Temple's bound with a proved gap for a 12-site piece of the triangular lattice in the Hubbard model

The sites, with one orbital each, lie on a triangular grid:

   1   2
 3   4   5   6
   7   8   9  10  11
                12

The 21 nearest-neighbour bonds are 1–2, 3–4–5–6, 7–8–9–10–11–12, 1–3, 1–4, 2–4, 2–5, 3–7, 4–7, 4–8, 5–8, 5–9, 6–9, 6–10 and 10–12. The Hamiltonian is H = −t Σ hᵢⱼ + U Σ nᵢ↑nᵢ↓, where hᵢⱼ = Σσ (c†ᵢσ cⱼσ + h.c.) hops along a bond. Here t = 1 and U = 2, so energies are in units of t.

With six electrons and total spin 0, this finite lattice model has 15,730 multiplets, with energies E₀ ≤ E₁ ≤ …. We bound E₀ from both sides, using only products of the Hamiltonian with vectors.

Bounds are rounded outwards: lower ones (including Temple's ρ) down, and upper ones (the mean energies) up. Differences and percentages come from the printed numbers.

Temple's inequality says that a state with mean energy m and variance σ² gives E₀ ≥ m − σ²/(ρ − m), provided that m < ρ ≤ E₁. It follows from ⟨(H − E₀)(H − ρ)⟩ ≥ 0. A Ritz value for E₁ is an upper bound, so it can't serve as ρ. But the repulsion is positive, so no level Eⱼ falls as U grows, and at U = 0 all are known. The one-electron levels are −3.9514, −2.6884, −1.6342, −1.0376, −0.3546, 0.6120, 1 (twice), 1.3473, 1.5139, 2.0179 and 2.1754. Listing their occupations from the lowest up, the free singlets begin:

level | occupations | energy
E₀ | 222 | −16.5480
E₁ | 2211 | −15.9514
E₂ | 2202 | −15.3548
E₃ | 22101 | −15.2684
E₄ | 2121 | −14.8972
E₅ | 22011 | −14.6718

The free E₁ gives ρ = −15.952, but at U = 2 the best trial state has m = −15.194564, which is above it. So start from E₄ ≥ −14.898 and raise U in steps, with the start and the steps planned from the numerical low spectrum up to the final U. Eⱼ ≥ x means that at most j levels lie below x, so finding i of them in a window under x leaves at most j − i below the window, there and at all larger U. Residuals verify each value to 10⁻⁴ (0.4 s in all, without the planning).

U | known | eigenvalues found below that | conclusion
0.4 | E₄ ≥ −14.898 | −14.9354, −15.0237 | E₂ ≥ −15.024
1.45 | E₂ ≥ −15.024 | −15.0483 | E₁ ≥ −15.049

So ρ = −15.049 is valid at U = 2, whereas such a chain from E₂ or E₃ is estimated to end near −15.36 or −15.33. The trial states are Lanczos vectors grown from the free ground singlet, which has Σ⟨nᵢ↑nᵢ↓⟩ = 0.0442 + 0.0118 + 0.0545 + 0.0970 + 0.0897 + 0.0495 + 0.0169 + 0.0363 + 0.0921 + 0.1329 + 2×0.0979 = 0.8207, and so m ≈ −16.5480 + 2×0.8207. The tridiagonal matrix begins with −14.91, −6.65, −3.72, −1.41, −1.61 on its diagonal and 1.48, 2.87, 5.25, 6.08 beside it. Lehmann's bound is Temple's for the vector of the same Krylov space that makes it highest. Widths are shares of the 0.289 that m gains in all.

Lanczos steps | m ≥ E₀ | σ² | ρ − m | Temple | width | Lehmann | width
0 | −14.906 | 2.18 | −0.143 | no bound | – | no bound | –
1 | −15.1625 | 0.240 | 0.1135 | −17.28 | 733% | −17.11 | 674%
2 | −15.1852 | 0.0592 | 0.1362 | −15.62 | 150% | −15.53 | 119%
3 | −15.190 | 0.0175 | 0.141 | −15.32 | 45% | −15.281 | 31%
4 | −15.192 | 0.0104 | 0.143 | −15.265 | 25% | −15.232 | 14%
6 | −15.1937 | 0.00274 | 0.1447 | −15.213 | 6.7% | −15.2029 | 3.2%
8 | −15.1942 | 0.00105 | 0.1452 | −15.2015 | 2.5% | −15.1971 | 1.0%
10 | −15.1944 | 0.000437 | 0.1454 | −15.1975 | 1.1% | −15.1955 | 0.38%
12 | −15.19448 | 0.000183 | 0.14548 | −15.1958 | 0.46% | −15.19489 | 0.14%
15 | −15.19454 | 0.0001306 | 0.14554 | −15.19544 | 0.31% | −15.19470 | 0.055%
20 | −15.194564 | 0.00000080 | 0.145564 | −15.194570 | 0.0021% | −15.194569 | 0.0017%

Taking E₀ ≈ −15.194564, after two steps the upper bound is off by 0.0094 and Temple's by 0.43. The inequality allows the admixed states to sit at ρ, 0.146 above E₀, while their typical excitation energy σ²/(m − E₀) is 0.0592/0.0094 ≈ 6.3. The numerical E₁ ≈ −14.770 in place of ρ would narrow Temple's last bracket by a factor of 2.92. Temple's last bound is −15.194570, and Lehmann's best gives −15.194569 ≤ E₀ ≤ −15.194564. This singlet is nondegenerate, with the next at least 0.145564 higher.